Where Temple's bound loses for ¹A₁, ³A₁ and ³B₂ in Li₂H₂⁶⁺ (T shape, R = 1.25 bohr)

Two electrons move in the continuum around fixed nuclei: H(1), H(2) and Li(2) are each a distance R from Li(1), with H(1) and H(2) opposite and Li(2) at right angles to them, where R = 1.25. In atomic units Ĥ = h₁ + h₂ + 1/r₁₂, with h = −∇²/2 − 3/r_Li(1) − 1/r_H(1) − 1/r_H(2) − 3/r_Li(2). Energies omit the nuclear repulsion, 2·3/1.25 + 9/1.25 + 2·3/1.768 + 1/2.5 ≈ 15.794. The point group is C2v, with Li(1) at (0, 0, −0.47), H(1) at (0, 1.25, −0.47), H(2) at (0, −1.25, −0.47) and Li(2) at (0, 0, 0.78). In each of the sectors ¹A₁ (totally symmetric), ³A₁ and ³B₂ (transforming like y), the levels are E₀ ≤ E₁ ≤ …, with each multiplet counted once. How is a trial function's residual spread over kinetic energy, and what does weighting it gain?

Bounds are rounded outwards (lower ones and ρ down, upper ones up), and gaps and percentages come from the printed numbers. Gaps, w and w·m are rounded up, and shares of ‖r‖² down.

Certified lower bounds on the levels of h include −8.825 (1a₁), −7.618 (2a₁), −4.957 (1b₂), −4.135 (3a₁), −3.787 (4a₁) and −3.413 (2b₂). Their sums bound the levels of Ĥ, as the repulsion is positive. Bazley's projection, 1/r₁₂ ≥ (Q r₁₂ Q)⁻¹ with Q spanned by the pairs of 36 orbitals, restores part of it:

sector | some low configurations without repulsion | Bazley's E₀ ≥ | Bazley's E₁ ≥
¹A₁ | (1a₁)² −17.650, 1a₁ 2a₁ −16.443, (2a₁)² −15.236 | −16.406 | −14.911
³A₁ | 1a₁ 2a₁ −16.443, 1a₁ 3a₁ −12.960, 1a₁ 4a₁ −12.612 | −15.637 | −12.287
³B₂ | 1a₁ 1b₂ −13.782, 2a₁ 1b₂ −12.575, 1a₁ 2b₂ −12.238 | −13.011 | −11.849

For a normalized ψ of K symmetrized correlated Gaussians, λ = ⟨Ĥ⟩ is an upper bound and r = (Ĥ − λ)ψ is the residual. If λ < ρ ≤ E₁, then (Ĥ − E₀)(Ĥ − ρ) ≥ 0, which gives Temple's E₀ ≥ λ − ‖r‖²/(ρ − λ). Even with half its kinetic energy, h is certified to stay above −14.3. So with T the electrons' kinetic energy and any s > 0, Ĥ + c ≥ (T + s)/2 for c = 28.6 + s/2. Dividing the product by Ĥ + c discounts the residual's short wavelengths, and gives the weighted bound E₀ ≥ λ − μ(ρ + c)/(ρ − λ) for a certified μ ≥ 2⟨r|(T + s)⁻¹|r⟩. Both norms are rounded up far enough to cover the rounding of λ.

Both norms come from m(t) = ⟨r|exp(−tT)|r⟩, in which kinetic energies above about 1/t are damped: ‖r‖² = m(0), and μ must be at least 2∫exp(−st)m(t)dt over t > 0. That integrand is convex, so trapezoids overestimate it, and any μ ≥ Σ w·m will do. The weight w is exp(−st) times the lengths of the intervals beside t, with 2/s for the unbounded one. Each sector's first table has m for several bases, and that sum for the largest, all rounded up. Its second compares some smaller bases' gaps with their error, estimated by the height δ of their λ above the best one.

¹A₁ has ρ = −14.911, s = 5 and c = 31.1:

t | m, K = 16 | m, K = 64 | m, K = 256 | w | w·m
0 | 17.1 | 3.67 | 0.460 | 1.00×10⁻⁶ | 4.60×10⁻⁷
1×10⁻⁶ | not computed | not computed | 0.0353 | 5.00×10⁻⁶ | 1.77×10⁻⁷
5×10⁻⁶ | not computed | not computed | 0.0132 | 1.90×10⁻⁵ | 2.51×10⁻⁷
2×10⁻⁵ | not computed | 0.674 | 0.00551 | 9.50×10⁻⁵ | 5.24×10⁻⁷
0.0001 | 8.28 | 0.191 | 0.00179 | 0.000480 | 8.60×10⁻⁷
0.0005 | 3.45 | 0.0620 | 0.000546 | 0.00190 | 1.04×10⁻⁶
0.002 | 1.12 | 0.0225 | 0.000191 | 0.00941 | 1.80×10⁻⁶
0.01 | 0.277 | 0.00555 | 5.38×10⁻⁵ | 0.0457 | 2.46×10⁻⁶
0.05 | 0.0509 | 0.000914 | 9.25×10⁻⁶ | 0.148 | 1.37×10⁻⁶
0.2 | 0.00614 | 0.000121 | 1.03×10⁻⁶ | 0.203 | 2.10×10⁻⁷

The sum is at most 9.16×10⁻⁶. With μ = 9.16×10⁻⁶ and λ = −16.328240 the gap is 9.16×10⁻⁶·16.189/1.417240 ≤ 0.000105, against Temple's 0.460/1.417240 ≤ 0.325. So E₀ ∈ [−16.328345, −16.328240].

K | λ | δ | ‖r‖² | μ | Temple gap/δ | weighted gap/δ
2 | −15.503 | 0.825 | 40.2 | 1.33 | 82 | 44
4 | −16.023 | 0.305 | 38.1 | 0.535 | 112 | 26
8 | −16.236 | 0.0922 | 27.2 | 0.167 | 223 | 22
16 | −16.308 | 0.0202 | 17.1 | 0.0443 | 606 | 25
32 | −16.3249 | 0.00334 | 8.61 | 0.00814 | 1823 | 28

³A₁ has ρ = −12.287, s = 5 and c = 31.1:

t | m, K = 16 | m, K = 64 | m, K = 256 | w | w·m
0 | 13.6 | 2.59 | 0.448 | 1.00×10⁻⁶ | 4.48×10⁻⁷
1×10⁻⁶ | not computed | not computed | 0.0144 | 5.00×10⁻⁶ | 7.20×10⁻⁸
5×10⁻⁶ | not computed | not computed | 0.00494 | 1.90×10⁻⁵ | 9.39×10⁻⁸
2×10⁻⁵ | not computed | 0.161 | 0.00212 | 9.50×10⁻⁵ | 2.02×10⁻⁷
0.0001 | 3.89 | 0.0578 | 0.000788 | 0.000480 | 3.79×10⁻⁷
0.0005 | 1.03 | 0.0208 | 0.000324 | 0.00190 | 6.16×10⁻⁷
0.002 | 0.386 | 0.00754 | 0.000127 | 0.00941 | 1.20×10⁻⁶
0.01 | 0.121 | 0.00221 | 2.96×10⁻⁵ | 0.0457 | 1.36×10⁻⁶
0.05 | 0.0267 | 0.000367 | 3.95×10⁻⁶ | 0.148 | 5.85×10⁻⁷
0.2 | 0.00281 | 3.83×10⁻⁵ | 3.78×10⁻⁷ | 0.203 | 7.68×10⁻⁸

The sum is at most 5.04×10⁻⁶. With μ = 5.04×10⁻⁶ and λ = −15.6060562 the gap is 5.04×10⁻⁶·18.813/3.3190562 ≤ 0.0000286, against Temple's 0.448/3.3190562 ≤ 0.135. So E₀ ∈ [−15.6060848, −15.6060562].

K | λ | δ | ‖r‖² | μ | Temple gap/δ | weighted gap/δ
4 | −15.419 | 0.187 | 40.5 | 0.358 | 69 | 11
8 | −15.567 | 0.0391 | 21.8 | 0.0681 | 170 | 10
16 | −15.596 | 0.0101 | 13.6 | 0.0189 | 407 | 11
32 | −15.6046 | 0.00146 | 7.47 | 0.00343 | 1542 | 13
64 | −15.60591 | 0.000146 | 2.59 | 0.000370 | 5345 | 14

³B₂ has ρ = −11.849, s = 5 and c = 31.1:

t | m, K = 16 | m, K = 64 | m, K = 256 | w | w·m
0 | 8.95 | 2.04 | 0.344 | 5.00×10⁻⁶ | 1.72×10⁻⁶
5×10⁻⁶ | not computed | not computed | 0.0218 | 2.00×10⁻⁵ | 4.36×10⁻⁷
2×10⁻⁵ | not computed | 0.455 | 0.00905 | 9.50×10⁻⁵ | 8.60×10⁻⁷
0.0001 | not computed | 0.178 | 0.00293 | 0.000480 | 1.41×10⁻⁶
0.0005 | 1.82 | 0.0720 | 0.00118 | 0.00190 | 2.25×10⁻⁶
0.002 | 0.674 | 0.0250 | 0.000531 | 0.00941 | 5.00×10⁻⁶
0.01 | 0.265 | 0.00725 | 0.000175 | 0.0457 | 8.00×10⁻⁶
0.05 | 0.0575 | 0.00150 | 3.47×10⁻⁵ | 0.148 | 5.14×10⁻⁶
0.2 | 0.00704 | 0.000179 | 4.01×10⁻⁶ | 0.203 | 8.15×10⁻⁷

The sum is at most 2.57×10⁻⁵. With μ = 2.57×10⁻⁵ and λ = −12.968279 the gap is 2.57×10⁻⁵·19.251/1.119279 ≤ 0.000443, against Temple's 0.344/1.119279 ≤ 0.308. So E₀ ∈ [−12.968722, −12.968279].

K | λ | δ | ‖r‖² | μ | Temple gap/δ | weighted gap/δ
1 | −11.985 | 0.983 | 20.5 | 1.04 | 153 | 150
2 | −12.504 | 0.464 | 22.0 | 0.428 | 72 | 27
4 | −12.793 | 0.175 | 20.5 | 0.303 | 124 | 35
8 | −12.907 | 0.0613 | 13.8 | 0.0977 | 213 | 29
16 | −12.949 | 0.0193 | 8.95 | 0.0365 | 422 | 33

At most 2.72 m(t) of ‖r‖² can lie at kinetic energies T < 1/t, so the rest lies higher. That share is shown for the largest basis, using a lower bound on its ‖r‖². The table also gives the factors by which the error and the two norms fall as K grows, and the enclosure's width relative to the ionization energy (the ion's ground energy, from a separate trial function, less this level's upper bound: −8.814 + 16.328 = 7.514 for ¹A₁, −8.814 + 15.606 = 6.792 for ³A₁, −8.814 + 12.968 = 4.154 for ³B₂).

sector | share of ‖r‖² | K | δ falls by | μ by | ‖r‖² by | width | seconds for the largest basis
¹A₁ | 1 − 2.72·0.0353/0.458 ≥ 79% at T > 1000000 | 8 → 32 | 28 | 21 | 3.2 | 0.0014% | 97
³A₁ | 1 − 2.72·0.0144/0.447 ≥ 91% at T > 1000000 | 16 → 64 | 69 | 51 | 5.3 | 0.00042% | 100
³B₂ | 1 − 2.72·0.0218/0.343 ≥ 82% at T > 200000 | 4 → 16 | 9.1 | 8.3 | 2.3 | 0.011% | 84